Classical Heisenberg spins on the hcp lattice, with J₁, J₁′, J₂ and J₄′

The infinite hcp lattice consists of the integer points (x, y, z) with x − y ≡ 0 mod 3 for even z and x − y ≡ 1 mod 3 for odd z, with metric R² = x² + xy + y² + 2z². Each site has a classical unit vector S in three dimensions, and H = Σ J Sᵢ·Sⱼ, counting each pair once, with couplings labelled by symmetry class.

class | R² | example | pairs per site
1 | 3 | (0,0,0) to (1,1,0), Δz = 0 | 3
1′ | 3 | (0,0,0) to (1,0,1), Δz = ±1 | 3
2 | 6 | (0,0,0) to (0,2,1) | 3
4′ | 9 | (0,0,0) to (3,0,0), Δz = 0 | 3

Bound the ground-state energy per site, E₀, for (J₁, J₁′, J₂, J₄′) = (4, −1, 2, 2), (20, 15, 21, −16), (10, 7, 5, −1) and (5, 1, 4, −3).

Decimal bounds are rounded outwards (lower ones down, upper ones up). Gaps come from the printed bounds.

The Luttinger–Tisza method relaxes |S| = 1 on every site to ⟨|S|²⟩ = 1 on average. The energy is then a quadratic form in Fourier modes, so E₀ ≥ min λ(k), where λ is the lowest eigenvalue of Λ = ½ Σ J e^(ik·r), summed over the separations r from one sublattice to another. Here k·r = ux + vy + wz, and the sublattices are those of (0,0,0) and (1,0,1). The nonzero upper entries are
Λ₁₁ = Λ₂₂ = J₁(cos(2u−v) + cos(u+v) + cos(u−2v)) + J₄′(cos 3u + cos(3u−3v) + cos 3v)
Λ₁₂ = (1/2)J₁′(e^(i(u+w)) + e^(i(u−w)) + e^(i(−v+w)) + e^(i(−v−w)) + e^(i(−u+v+w)) + e^(i(−u+v−w))) + (1/2)J₂(e^(i(2u−2v+w)) + e^(i(2u−2v−w)) + e^(i(2v+w)) + e^(i(2v−w)) + e^(i(−2u+w)) + e^(i(−2u−w)))

Symmetric points of the zone, with some exact eigenvalues, are:
k₁ = (0°, 0°, 0°): 3J₁ − 3J₁′ − 3J₂ + 3J₄′, 3J₁ + 3J₁′ + 3J₂ + 3J₄′
k₂ = (0°, 0°, 90°): 3J₁ + 3J₄′ (×2)
k₃ = (120°, 0°, 0°): (6J₄′ − 3J₁)/2 (×2)
k₄ = (60°, −60°, 0°): J₁′ − J₁ − 3J₂ − J₄′, 3J₂ − J₁ − J₁′ − J₄′
k₅ = (120°, 0°, 90°): (6J₄′ − 3J₁)/2 (×2)
k₆ = (120°, 60°, 90°): −J₁ − J₄′ (×2)

For (4, −1, 2, 2), in terms of each class's mean C = ⟨Sᵢ·Sⱼ⟩, the energy per site is E = 12C₁ − 3C₁′ + 6C₂ + 6C₄′ ≥ −27. A squared sum of the spins a, b, c, … of a cluster is never negative, and averaging it over the cluster's symmetry images constrains these means. Brackets give the classes of its pairs. Elaborate squares can do better than simple ones, but are listed only where they match the best bound from λ.
On the square a (0,0,0), b (1,1,0), c (−1,1,1), d (0,2,1) [ab, cd in class 1; ac, bd in 1′; ad, bc in 2], ⟨|b + c − a − d|²⟩ = 4 − 4C₁ − 4C₁′ + 4C₂, so L₁ = 1 − C₁ − C₁′ + C₂ ≥ 0.
On the centred triangle a (0,0,0), b (3,0,0), c (1,1,0), d (0,3,0) [ac, bc, cd in 1; ab, ad, bd in 4′], ⟨|a + b + c + d|²⟩ = 4 + 6C₁ + 6C₄′, so L₂ = 2 + 3C₁ + 3C₄′ ≥ 0.
On the rhombus a (2,−1,0), b (0,0,0), c (3,0,0), d (1,1,0) [ab, ac, ad, bd, cd in 1; bc in 4′], ⟨|a + b + c + d|²⟩ = 4 + 10C₁ + 2C₄′, so L₃ = 2 + 5C₁ + C₄′ ≥ 0. So E + 13 = 3L₁ + (5/4)L₂ + (9/4)L₃ + 3(1 + C₂) ≥ 0.
In floating point, λ = 15, 18, 0, −13, 0, −6 at the symmetric points. The least found is −13, at k₄.
Collinear spins at azimuth k·r + φ on the site at r (one φ for each sublattice), with k = (60°, −60°, 0°), φ = (0°, −60°), all at polar angle 90° (as whenever none is given), have C = (−1/3, 1/3, −1, −1/3) and E = −13. So E₀ = −13. Relative to the size of the upper bound, the gaps were 108% (bonds) and 0 (squares). The lower bound used only ⟨|S|²⟩ = 1, so it holds for every mode. The uniform mode has eigenvalue 21, so at magnetization M, E ≥ −13 + 34M², and a field h ≥ 68, which adds −hM, saturates the spins.

For (20, 15, 21, −16), E = 60C₁ + 45C₁′ + 63C₂ − 48C₄′ ≥ −216.
On (0,0,0), (3,0,0), (1,0,1) [ac in 1′; bc in 2; ab in 4′], ⟨|2b + c − a|²⟩ = 6 − 2C₁′ + 4C₂ − 4C₄′, so L₄ = 3 − C₁′ + 2C₂ − 2C₄′ ≥ 0.
On the regular octahedron a (0,0,0), b (1,1,0), c (−1,2,0), d (1,0,1), e (−1,1,1), f (0,2,1) [ab, ac, bc, de, df, ef in 1; ad, ae, bd, bf, ce, cf in 1′; af, be, cd in 2], ⟨|a + b + c + d + e + f|²⟩ = 6 + 12C₁ + 12C₁′ + 6C₂, so L₅ = 1 + 2C₁ + 2C₁′ + C₂ ≥ 0. So E + 96 = 15L₄ + 30L₅ + 3(1 + C₂) + 18(1 − C₄′) ≥ 0.
Here λ = −96, 12, −78, −52, −78, −4 at the symmetric points. The least found is −96, at k₁.
Collinear spins with k = (0°, 0°, 0°), φ = (0°, 180°) have C = (1, −1, −1, 1) and E = −96. So E₀ = −96. The gaps were 125% (bonds) and 0 (squares).

For (10, 7, 5, −1), E = 30C₁ + 21C₁′ + 15C₂ − 3C₄′ ≥ −69.
On a (2,−1,0), b (0,0,0), c (3,0,0), d (1,1,0), e (1,0,1) [ab, ac, ad, bd, cd in 1; ae, be, de in 1′; ce in 2; bc in 4′], ⟨|a + 2b − c + d − e|²⟩ = 8 + 6C₁ − 8C₁′ + 2C₂ − 4C₄′, so L₆ = 4 + 3C₁ − 4C₁′ + C₂ − 2C₄′ ≥ 0.
On a (0,0,0), b (3,0,0), c (0,3,0), d (1,0,1), e (0,2,1) [de in 1; ad, ce in 1′; ae, bd in 2; be, cd in a further class 4, with R² = 9; ab, ac, bc in 4′], ⟨|b + c + d − 2a − e|²⟩ = 8 − 2C₁ − 6C₁′ + 6C₂ − 6C₄′, so L₇ = 4 − C₁ − 3C₁′ + 3C₂ − 3C₄′ ≥ 0. So E + 321/17 = (225/17)L₅ + (21/17)L₆ + (3/17)L₇ ≥ 0.
Here λ = −9, 27, −18, −17, −18, −9 at the symmetric points. The least found is −18.6569, at k = (120°, 15°, 0°). A grid of N steps along each reciprocal period misses at most B(2π/N)²/8, where B sums bounds on Λ's second derivatives in those phases. With B = 97, the grids N = 8, 64, 8192 (refined only where needed, in interval arithmetic) each have the least λ = −18.65685, and so prove E₀ ≥ −26.2, −18.78, −18.6569, in 1 s.
Coplanar spins with k = (120°, 15°, 0°), φ = (0°, 60°) have C = (−0.471405, 0.138071, −1/3, 0.804738) and E ≤ −18.6568. So −18.6569 ≤ E₀ ≤ −18.6568. The gaps were 270% (bonds), 1.2% (squares) and 0.00054% (Luttinger–Tisza, all from the grid and rounding).

For (5, 1, 4, −3), E = 15C₁ + 3C₁′ + 12C₂ − 9C₄′ ≥ −39. Better, E + 329/17 = (107/17)L₅ + (22/17)L₆ + (25/17)L₇ + 2(1 − C₄′) ≥ 0.
Here λ = −9, 6, −33/2, −13, −33/2, −2 at the symmetric points. The least found is −17.9124, at k = (120°, 13.6°, 0°). With B = 989/12, the grids N = 8, 64, 8192 have the least λ = −17.8995, −17.8995, −17.91238, and so prove E₀ ≥ −24.3, −17.999, −17.9124, in 0.6 s.
Coplanar spins with k = (120°, 13.6°, 0°), φ = (0°, 60°) have C = (−0.476030, 0.126413, −0.300767, 0.837997) and E ≤ −17.9123. So −17.9124 ≤ E₀ ≤ −17.9123. The gaps were 118% (bonds), 8.0% (squares) and 0.00056% (Luttinger–Tisza, all from the grid and rounding).